Relaxation rate of a birth–death process with saturable gain

A count n = 0, 1, 2, … rises by one at rate b(n) = 16(n + 1)/(n + 6) (saturable gain) and falls by one at rate d(n) = 0.1n(n + 6) + min(n, 6) (recombination with an excess partner + service). Bound the generator's gap Δ, with no cut-off on n.

Bounds are rounded outwards (lower ones down, upper ones up), and the constant B in Hardy's inequality is rounded up. Percentages come from the printed bounds.

For any observable f, the differences f(n+1) − f(n) decay under a tridiagonal matrix whose row n is −d(n), a(n) = b(n) + d(n+1), −b(n+1). Constants drop out, so its lowest level is Δ. A positive trial vector with successive ratios v(n) gives Chen's Barta-type bound Δ ≥ inf κ(n), κ = a(n) − d(n)/v(n−1) − b(n+1)v(n).
With v = 1, κ = (2n³ + 33n² + 175n − 506)/[10(n + 6)(n + 7)] for n ≥ 6, and runs −43/210, 33/70, 89/90, 127/90, 39/22, 2.09, …. Its least value is at n = 0, and gives no bound.

From π(n+1)/π(n) = b(n)/d(n+1), the equilibrium π runs 0.0825, 0.1295, 0.1644, 0.1731, 0.1538, 0.1172, 0.0775, 0.0479, 0.0274, 0.0145, 0.0070, 0.0031, …, with median 3. Hardy's inequality gives Δ ≥ 1/(4B), where B is the largest product of a tail's probability and the resistance Σ1/(πb) between it and the median. From the unrounded π, the largest on each side are 0.0825 × 7.25 for n ≤ 0 and 0.297 × 1.63 for n ≥ 5. So Δ ≥ 1/(4 × 0.599) ≥ 0.417.

To force κ ≥ x, take p(n) = b(n+1)v(n) from the pivots p(n) = a(n) − x − b(n)d(n)/p(n−1):
n | b | d | a | p at x = 1.23, rounded down | at 1.24, up
0 | 8/3 | 0 | 131/30 | 3.136 | 3.127
1 | 32/7 | 1.7 | 286/35 | 4.463 | 4.447
2 | 6 | 3.6 | 11.7 | 5.63 | 5.603
3 | 64/9 | 5.7 | 136/9 | 6.681 | 6.637
4 | 8 | 8 | 18.5 | 7.69 | 7.618
5 | 96/11 | 10.5 | 1206/55 | 8.78 | 8.659
6 | 28/3 | 13.2 | 733/30 | 9.171 | 8.966
7 | 128/13 | 15.1 | 1758/65 | 9.604 | 9.224
8 | 72/7 | 17.2 | 417/14 | 10.13 | 9.366
9 | 32/3 | 19.5 | 98/3 | 10.9 | 9.219
10 | 11 | 22 | 35.7 | 12.26 | 8.21
11 | 192/17 | 24.7 | 3306/85 | – | 3.676
12 | 104/9 | 27.6 | 3803/90 | – | −45.74
As p(10) ≥ b(11), continue with v = 1. Then κ(11 + j) − 1.23 ≥ (20j³ + 867j² + 11965j + 43102)/[100(j + 17)(j + 18)] ≥ 0, so Δ ≥ 1.23. The pivot −45.74 shows that a finite block has a level at or below 1.24, so Δ ≤ 1.24.

The same two tests, with x optimized:
pivots kept | tail v | Δ ≥ | Δ ≤ | width over the best upper bound | seconds
3 | 1 | 0.631 | 2.24 | 130% | 0.1
5 | 1 | 1.07 | 1.65 | 47% | 0.09
8 | 1 | 1.211 | 1.331 | 9.7% | 0.09
10 | 1 | 1.2299 | 1.262 | 2.6% | 0.1
13 | 1 | 1.23537 | 1.2376 | 0.18% | 0.1
15 | 1 | 1.23564 | 1.23589 | 0.020% | 0.1
18 | 1 | 1.23567 | 1.23568 | <0.001% | 0.1

So 1.23567 ≤ Δ ≤ 1.23568, a width of under 0.001% of the upper bound. Hardy reaches 34% of that bound. The test function n has ⟨b⟩/Var n ≈ 7.05/5.23, about 1.09 times that bound (uncertified).